Stark shift of thiazole at 60 kV/cm

Treat thiazole (SMILES c1cscn1) as a rigid rotor with principal axes a, b and c, ignoring nuclear spin. Its calculated dipole (B3LYP/def2-SVPD) is 1.25 D along the a axis and 0.95 D along the b axis. With no angular momentum about the field, a state is a function of the field's direction n = (x, y, z) in the frame (a, b, c). In GHz, with its rounded rotational constants, a coupling of 0.5034 per D·kV/cm and L = −i n×∇ on the unit sphere,

H = 8.48 L_x² + 5.44 L_y² + 3.31 L_z² − 37.8x − 28.7y.

Bound its lowest eigenvalue E, and how well 60 kV/cm orients the dipole. All claims are about this model, not about experiment.

Bounds, including derived ones and any figure marked "at least", are rounded outwards (lower ones down, upper ones up), and the field term's minimum is rounded down. Gaps and percentages come from the printed bounds.

The field term alone gives E ≥ −47.4609. To use the kinetic energy, take Barta's bound E ≥ min Hψ/ψ with ψ = exp(k·n). The linear part of this local energy is (8.75k_x − 37.8)x + (11.79k_y − 28.7)y, when k_z = 0, and the rest is −8.48(n×k)_x² − 5.44(n×k)_y² − 3.31(n×k)_z². Cancelling the linear part, with k ≈ (4.32, 2.43, 0), proves E ≥ −152, worse than before. The better choice k = (1.4, 1, 0) has

Hψ/ψ ≈ −25.55x − 16.91y − 3.31x² + 9.268xy − 6.488y² − 19.142z².

Add 19.15(x² + y² + z² − 1), which is zero, and complete the squares:

15.84(x + 0.2926y − 0.8065)² + 11.31(y − 0.4172)² + 0.0076z² − 31.421.

Done in exact fractions, this gives E ≥ −31.43.

From above, k = (1.8, 1.2, 0) has |⟨n⟩| = coth 2|k| − 1/(2|k|) = 0.769224, with |k| = 2.16333, and energy (0.769224/2.16333)(4.375·1.8² + 5.895·1.2² − 37.8·1.8 − 28.7·1.2). Hence E ≤ −28.38.

For a convergent ladder, keep the spherical harmonics up to J, and within the rest replace the field term by its minimum, about −47.4609. That lowers H and leaves only shell J + 1 coupled; higher shells lie above 3.31(J + 2)(J + 3) − 47.4609. At J = 0 the coupled levels solve E = −37.8²/[3(−38.71 − E)] − 28.7²/[3(−35.67 − E)], the rest of shell 1 lies at −33.54, and the bound is the least of all these.

J | lower | Ritz (upper) | gap/|E| | time
0 | −53 | 0 | 186% | 5 ms
1 | −40 | −22 | 63% | 5 ms
2 | −29.7 | −27.8 | 6.7% | 5 ms
3 | −28.574 | −28.488 | 0.30% | 7 ms
4 | −28.5379 | −28.5354 | 0.0088% | 8 ms
5 | −28.537092 | −28.537049 | 0.00015% | 8 ms
6 | −28.537082 | −28.537081 | 3.5×10⁻⁶% | 10 ms

So the exponentials miss E by 10% from below and 0.55% from above, and the ladder passes them at J = 2 and J = 3. Second-order perturbation theory, −(37.8²/8.75 + 28.7²/11.79)/3 = −77.7, is too low by at least 49. Harmonic libration about the field, with quanta 17.73 and 24.94, gives half their sum less 47.4609, or −26.13, too high by at least 2.4. Taken alone, the dipole along a gives [−21.915, −21.914] and the dipole along b gives [−13.509, −13.508]; their sum is too low by at least 6.8.

E is concave in the field, and its slope against the relative field is −√(37.8² + 28.7²)⟨cos⟩, for the angle between dipole and field. At 59.4 and 60.6 kV/cm it is at least −28.17028 and −28.90444, against at most −28.53708 midway. So (−28.17028 + 28.53708)/0.01 ≤ √(37.8² + 28.7²)⟨cos⟩ ≤ (−28.53708 + 28.90444)/0.01, and for thiazole ⟨cos⟩ lies in [0.7728, 0.7741]. The last Ritz state has ⟨n⟩ = (0.645, 0.43, 0), uncertified, for a dipole along (0.796, 0.605, 0). The next eigenvalue of this H, 8.75 above E without a field, lies in [−7.769383, −7.769369] by the last row's matrices, which is 20.7676 to 20.7678 above it.

Gaps and ratios use the printed bounds unless stated. Intermediate decimals and uncertified values are each rounded from full precision. The comparisons with E use the table's best bounds, which are tighter than the worked exponentials'.